He⁺ in a spherical cavity with a Neumann wall: Temple and Lehmann bounds

In atomic units, H = −½∇² − 2/r acts in the 3D continuum region r < 4, with ∂ψ/∂r = 0 at r = 4. Enclose E, the second level with ℓ = 3. Levels are counted within that sector.

Bounds, including intermediate ones, are rounded outwards (lower ones down, upper ones up). Gaps and percentages come from the printed numbers.

If E < ρ ≤ E₃, the third level, then (H − E)(H − ρ) ≥ 0. That gives Temple's E ≥ ⟨H⟩ − variance/(ρ − ⟨H⟩) whenever ⟨H⟩ < ρ. A polynomial with two nodes whose local energy Hψ/ψ is proved to exceed 3.46 shows that E₃ does too. Rounding down, take ρ = 3.4.

Put r = 4x and write the radial function as r³ f(x). On 0 < x < 1,
  Hf = [−x f″ − 8f′ − 16f]/(32x).
The measure is x⁸ dx, and f needs f′(1) = −3f(1). The first three basis functions are
  f₁ = 4 − 3x,  Hf₁ = −(5/4)/x + 3/2
  f₂ = 5x − 4x²,  Hf₂ = −(5/4)/x − 1/4 + 2x
  f₃ = 6x² − 5x³,  Hf₃ = −27/8 + (27/16)x + (5/2)x²
i, j | ⟨fᵢ, fⱼ⟩ | ⟨fᵢ, Hfⱼ⟩ | ⟨Hfᵢ, Hfⱼ⟩
1, 1 | 97/495 | 1/120 | 1/224
1, 2 | 2/11 | 1/99 | 341/40320
2, 2 | 73/429 | 1/72 | 3629/221760
1, 3 | 145/858 | 1/88 | 169/14080
2, 3 | 29/182 | 115/6864 | 91/3840
3, 3 | 41/273 | 337/16016 | 6451/183040

The 2×2 secular equation 11712ε² − 19024ε + 559 = 0 has roots 0.029936 and 1.5944 (rounded up), so E ≤ 1.5944. Lehmann's vector, which maximizes the Temple bound, is near
  f = 11f₁ − 12f₂ = 44 − 93x + 48x²,
  Hf = (5/4)/x + 39/2 − 24x,
with ⟨H⟩ = 17589/11048 ≈ 1.5921 and variance 0.5591. Subtracting 0.5591/1.808 ≈ 0.3092 gives E ≥ 1.282.
The 3×3 secular equation ε³ − 5.49574ε² + 5.95337ε − 0.171961 ≈ 0 has roots 0.029695, 1.4376 and 4.0286 (rounded up), so E ≤ 1.4376. Lehmann's vector is near
  f = 30f₁ − 52f₂ + 21f₃ = 120 − 350x + 334x² − 105x³,
  Hf = (55/2)/x − 103/8 − (1097/16)x + (105/2)x²,
with ⟨H⟩ = 11263/7824 ≈ 1.43954 and variance 0.008093. Subtracting 0.008093/1.960 ≈ 0.00413 gives E ≥ 1.43541.

More polynomials close the gap, which is given relative to Δ = E₃ − E ≈ 2.03:
functions | Ritz upper | Temple with Ritz's vector | Lehmann lower | gap/Δ | seconds
2 | 1.60 | 1.28 | 1.28 | 0.16 | 0.003
3 | 1.4376 | 1.4340 | 1.4355 | 0.0010 | 0.003
4 | 1.4375 | 1.4347 | 1.4355 | 9.9e-4 | 0.004
5 | 1.436959 | 1.436901 | 1.436934 | 1.2e-5 | 0.008
7 | 1.43695382 | 1.43695365 | 1.43695371 | 5.4e-8 | 0.01

At ρ = 3.4, raising the lower bound from 1.4355 to 1.43695371 closes 69% of the 3-function gap.

Local-energy bounds on the same level with ∂ψ/∂r = −σψ at r = 4:
σ | lower | upper
0 | 1.4369 | 1.4370
0.2 | 1.4971 | 1.4972
2 | 1.9156 | 1.9157
∞ (ψ = 0) | 2.4453 | 2.4454